Weighted cluster bounds for the Hubbard model on a chain with triangles, four-rings and five sites per cell at n = 1

Spin-½ electrons move on an infinite one-dimensional lattice with sites A, B, C, D and E in each cell. Each cell's bonds, with the far end's cell offset in brackets, are of four types:
  α: A–D, A–E, B–D, B–E
  β: C–E, C–D(1)
  γ: D–E
  δ: C–C(1)
Coordination numbers are 2 for A and B, and 4 for C, D and E.

  H = −Σ_bonds t T_ij + Σ_sites U d_i,

with T_ij = Σ_σ (c†_iσ c_jσ + h.c.), n_i = n_i↑ + n_i↓ and d_i = n_i↑ n_i↓. Here t = 1 and U = 16. There is n = 1 electron per site, and e is the ground-state energy per site. How well do clusters of 2 to 8 sites, and stars, bound e from below?

Bounds are rounded outwards (lower ones down, upper ones up), and levels are rounded down unless marked “about”. Unless stated otherwise, gaps and percentages come from the printed numbers.

Single bonds. Sharing each site's terms equally among its bonds writes H − μ Σ n_i, with μ = 8, as a sum of two-site operators h.
  α, 4 per cell (1 = A, 2 = D): h = −T_12 + 8 d_1 + 4 d_2 − 4 n_1 − 2 n_2. With N = 0 to 4 electrons the lowest levels are 0, −3 − √2 ≥ −4.4143, −3 − √13 ≥ −6.6056, −3 − √2 ≥ −4.4143 and 0.
  β, 2 per cell (1 = C, 2 = E): h = −T_12 + 4(d_1 + d_2) − 2(n_1 + n_2). The levels are 0, −3, −2 − 2√2 ≥ −4.8285, −3 and 0.
  γ, 1 per cell (1 = D, 2 = E): the same h as β.
  δ, 1 per cell (1 = C, 2 = C): the same h as β.
A cell has ⟨Σ n_i⟩ = 5, so e ≥ [4 × (−6.6056) + 2 × (−4.8285) − 4.8285 − 4.8285 + 8 × 5]/5 ≥ −1.1473.

Stars. Give each site its own terms, with μ = 8, and half of each of its bonds. Its neighbours then enter through a single orbital 2, with hopping ½√(Σt²).
  A and B: Σt² = 2 × 1², so h = −√0.5 T_12 + 16 d_1 − 8 n_1, with lowest levels 0, −4 − 0.5√66 ≥ −8.0621, −4 − 3√2 ≥ −8.2427, −4 − 0.5√66 ≥ −8.0621 and 0 for N = 0 to 4.
  C: Σt² = 4 × 1², so h = −T_12 + 16 d_1 − 8 n_1, with lowest levels 0, −4 − √17 ≥ −8.1232, −4 − 2√5 ≥ −8.4722, −4 − √17 ≥ −8.1232 and 0 for N = 0 to 4.
  D and E: Σt² = 4 × 1², so h = −T_12 + 16 d_1 − 8 n_1, with lowest levels 0, −4 − √17 ≥ −8.1232, −4 − 2√5 ≥ −8.4722, −4 − √17 ≥ −8.1232 and 0 for N = 0 to 4.
So e ≥ [2 × (−8.2427) − 8.4722 + 2 × (−8.4722) + 8 × 5]/5 = −0.3804.

Upper bounds come from trial states. Uncorrelated sites, filled at random so as to minimize just the on-site terms, have energy 0. A Hartree–Fock state (local spins up to 0.49, a net spin of 0.08 per site) gives e ≤ −0.1661. Matrix-product states of bond dimension 16, 40 and 100 give e ≤ −0.2013, −0.2110 and −0.2132. A gap is the distance from a lower bound to −0.2132, relative to the energy 0.2132 gained over the uncorrelated sites.

Anderson's clusters. Averaging a ground state over the lattice's symmetries keeps its energy and gives equivalent terms equal means. The equivalent sites are A ~ B and D ~ E. So if a cluster operator h has the same total coefficient, for each type of term, as one cell of H − μ Σ n_i, then 5e − 5μ = ⟨h⟩, which is at least the lowest level λ of h over all sectors of particle number and Sᶻ. Each bound has its own best μ, and a cluster's means refer to a mixture of the lowest states of h with the right density. Several clusters (I, II, …) may share h, and then their λ add. In equal sharing, each of them counts once for every symmetric copy that it has per cell. The table gives the lower bound on e when each total is shared equally, and when the shares are optimized. Sites are named by position, so B1 is site B of cell 1.
row | sites | shape | bonds | largest sector | equal weights | optimized | gap | seconds
(a) | A0 D0 E0; C0 C1 D1 | triangle; path | 2α 1γ; 1β 1δ | 9 | −0.5459 | −0.4568 | 114% | 0.2
(b) | A0 C0 D0 E0; C0 C1 D1 E1 | triangle, one dangling site; 4-ring | 2α 1β 1γ; 2β 1γ 1δ | 36 | −0.5474 | −0.3753 | 76% | 0.3
(c) | A0 C0 D0 E0; C0 E0 C1 D1 | triangle, one dangling site; star | 2α 1β 1γ; 2β 1δ | 36 | −0.4838 | −0.3603 | 69% | 0.3
(d) | C0 A1 C1 D1 E1 | triangle, 4-ring | 2α 2β 1γ 1δ | 100 | −0.3309 | −0.3309 | 55% | <0.1
(e) | C0 A1 B1 C1 D1 E1 | two triangles, 4-ring | 4α 2β 1γ 1δ | 400 | −0.2820 | −0.2820 | 32% | 0.1
(f) | C0 E0 A1 B1 C1 D1 E1 | two triangles, 4-ring, one dangling site | 4α 3β 1γ 1δ | 1225 | −0.3015 | −0.2733 | 28% | 1
(g) | A0 C0 E0 A1 B1 C1 D1 E1 | two triangles, 4-ring, two dangling sites | 5α 3β 1γ 1δ | 4900 | −0.3146 | −0.2733 | 28% | 13
(h) | C0 A1 B1 C1 D1 E1 C2 D2 | two triangles, 4-ring, two dangling sites | 4α 3β 1γ 2δ | 4900 | −0.2810 | −0.2289 | 7.4% | 13
With equal weights (b), (f) and (g) each lose to some smaller cluster. Optimized, (f) with 7 sites beats every equal-weight row.

Number the sites as listed, from 1. Row (a) has bonds α 12 13, γ 23 in I and β 13, δ 12 in II. Its optimized weights, at μ = 8.38, round to
  h on I = −4(T_12 + T_13)/2 − T_23 + 32 d_1 + 11.75(d_2 + d_3)/2 − 16.76 n_1 − 6.1(n_2 + n_3)/2.
  h on II = −2 T_13 − T_12 + 16.12 d_1 − 0.12 d_2 + 20.25 d_3 − 8.45 n_1 + 0.07 n_2 − 10.66 n_3.
With 0, 1, 2, … electrons the lowest levels are about 0.00, −17.36, −22.52, −24.119, −21.61, −17.78, −1.97 on I; 0.00, −11.86, −20.067, −20.065, −20.060, −12.70, −1.83 on II. The proved minima give e ≥ [−24.1187 − 20.0673 + 8.38 × 5]/5 = −0.4572. A separate certificate, not shown, has less rounded coefficients, and its own minima over all particle numbers give −0.4568.

Row (b) has bonds α 13 14, β 24, γ 34 in I and β 13 24, γ 34, δ 12 in II. Its optimized weights, at μ = 8.65, round to
  h on I = −1.41 T_13 − 2.59 T_14 − 1.18 T_24 − 0.96 T_34 + 32 d_1 − 0.22 d_2 + 1.69 d_3 + 30.4 d_4 − 17.3 n_1 + 0.14 n_2 − 1.72 n_3 − 15.63 n_4.
  h on II = −0.82(T_13 + T_24)/2 − 0.04 T_34 − T_12 + 16.22(d_1 + d_2)/2 − 0.09(d_3 + d_4)/2 − 8.79(n_1 + n_2)/2 + 0.05(n_3 + n_4)/2.
The levels are about 0.00, −19.38, −34.14, −35.777, −35.781, −35.783, −35.67, −22.52, −5.15 on I; 0.00, −5.43, −9.334, −9.331, −9.352, −9.333, −9.340, −6.10, −1.35 on II. The proved minima give e ≥ [−35.7832 − 9.3519 + 8.65 × 5]/5 ≥ −0.3771. A separate certificate with less rounded coefficients gives −0.3753.

Row (c) has bonds α 13 14, β 24, γ 34 in I and β 12 14, δ 13 in II. Its optimized weights, at μ = 9, round to
  h on I = −1.53 T_13 − 2.47 T_14 − 0.86 T_24 − T_34 + 32 d_1 − 0.15 d_2 + 1.87 d_3 + 28.36 d_4 − 18 n_1 + 0.09 n_2 − 1.84 n_3 − 14.53 n_4.
  h on II = −1.14(T_12 + T_14)/2 − T_13 + 14.02 d_1 + 2.13 d_3 + 1.77(d_2 + d_4)/2 − 7.56 n_1 − 1.53 n_3 − 1.63(n_2 + n_4)/2.
The levels are about 0.00, −19.48, −33.70, −35.451, −35.448, −35.446, −35.30, −22.90, −6.48 on I; 0.00, −7.81, −9.73, −10.57, −11.353, −11.320, −11.25, −10.24, −3.52 on II. The proved minima give e ≥ [−35.4513 − 11.3530 + 9 × 5]/5 ≥ −0.3609. A separate certificate with less rounded coefficients gives −0.3603.

Row (f) has bonds α 36 37 46 47, β 12 16 57, γ 67, δ 15. In its certificate, at μ = 8.18, h is the sum over rows of the coefficient times the average of the operators.
operators | equal share | mean at equal shares (uncertified) | optimized coefficient, rounded
T_ij on α bonds, total −4:
  T_36, T_46 | 1/2 | 0.40 | −2.02
  T_37, T_47 | 1/2 | 0.40 | −1.98
T_ij on β bonds, total −2:
  T_12 | 1/3 | 0.25 | −0.35
  T_16 | 1/3 | 0.19 | −0.93
  T_57 | 1/3 | 0.20 | −0.72
d_i on C, total 16:
  d_1 | 1/2 | 0.03 | 11.86
  d_5 | 1/2 | 0.03 | 4.14
d_i on D and E, total 32:
  d_2 | 1/3 | 0.005 | −0.01
  d_6 | 1/3 | 0.02 | 16.35
  d_7 | 1/3 | 0.02 | 15.66
n_i on C, total −8.18:
  n_1 | 1/2 | 1.00 | −6.03
  n_5 | 1/2 | 1.00 | −2.15
n_i on D and E, total −16.36:
  n_2 | 1/3 | 1.00 | 0
  n_6 | 1/3 | 1.00 | −8.35
  n_7 | 1/3 | 1.00 | −8.01
The terms that leave no choice add −T_67 − T_15 + 32(d_3 + d_4)/2 − 16.36(n_3 + n_4)/2.
The levels are about 0.00, −10.84, −20.36, −27.74, −34.20, −39.95, −42.262, −42.266, −42.273, −40.13, −34.64, −28.13, −20.28, −11.30, −1.80. The proved minimum gives e ≥ [−42.2732 + 8.18 × 5]/5 ≥ −0.2747. A separate certificate with less rounded coefficients gives −0.2733. Equal weights let ⟨T_12⟩ exceed ⟨T_16⟩ by 0.06, and the optimum brings both to about 0.19.

Reweighting (f) gains 0.0282, or 32% of its gap at equal weights. By the unrounded bounds of separate runs, reweighting only d_i gives 24% of that gain, only T_ij gives 1% and only n_i gives under 1%. Reweighting all but d_i gives 1%, all but T_ij gives 66% and all but n_i gives 50%.

The gap 0.0601 of (f) splits among the terms of H by the difference of their uncertified means:
term | coefficient per site | mean in the bound | in the best trial state | part of the gap
T_ij on α bonds | −0.8 | 0.3441 | 0.3270 | 0.014
T_ij on β bonds | −0.4 | 0.1890 | 0.2180 | −0.012
T_ij on γ bonds | −0.2 | 0.0276 | 0.0450 | −0.003
T_ij on δ bonds | −0.2 | 0.8749 | 0.2954 | 0.116
d_i on A and B | 6.4 | 0.0094 | 0.0090 | −0.003
d_i on C | 3.2 | 0.0317 | 0.0160 | −0.050
d_i on D and E | 6.4 | 0.0151 | 0.0148 | −0.002

Result: −0.2289 ≤ e ≤ −0.2132, a gap of 7.4%. The lower bound comes from row (h), by a separate certificate that is not shown. The best mean-field energy found, −0.1661, is too high by 0.0471 to 0.0628.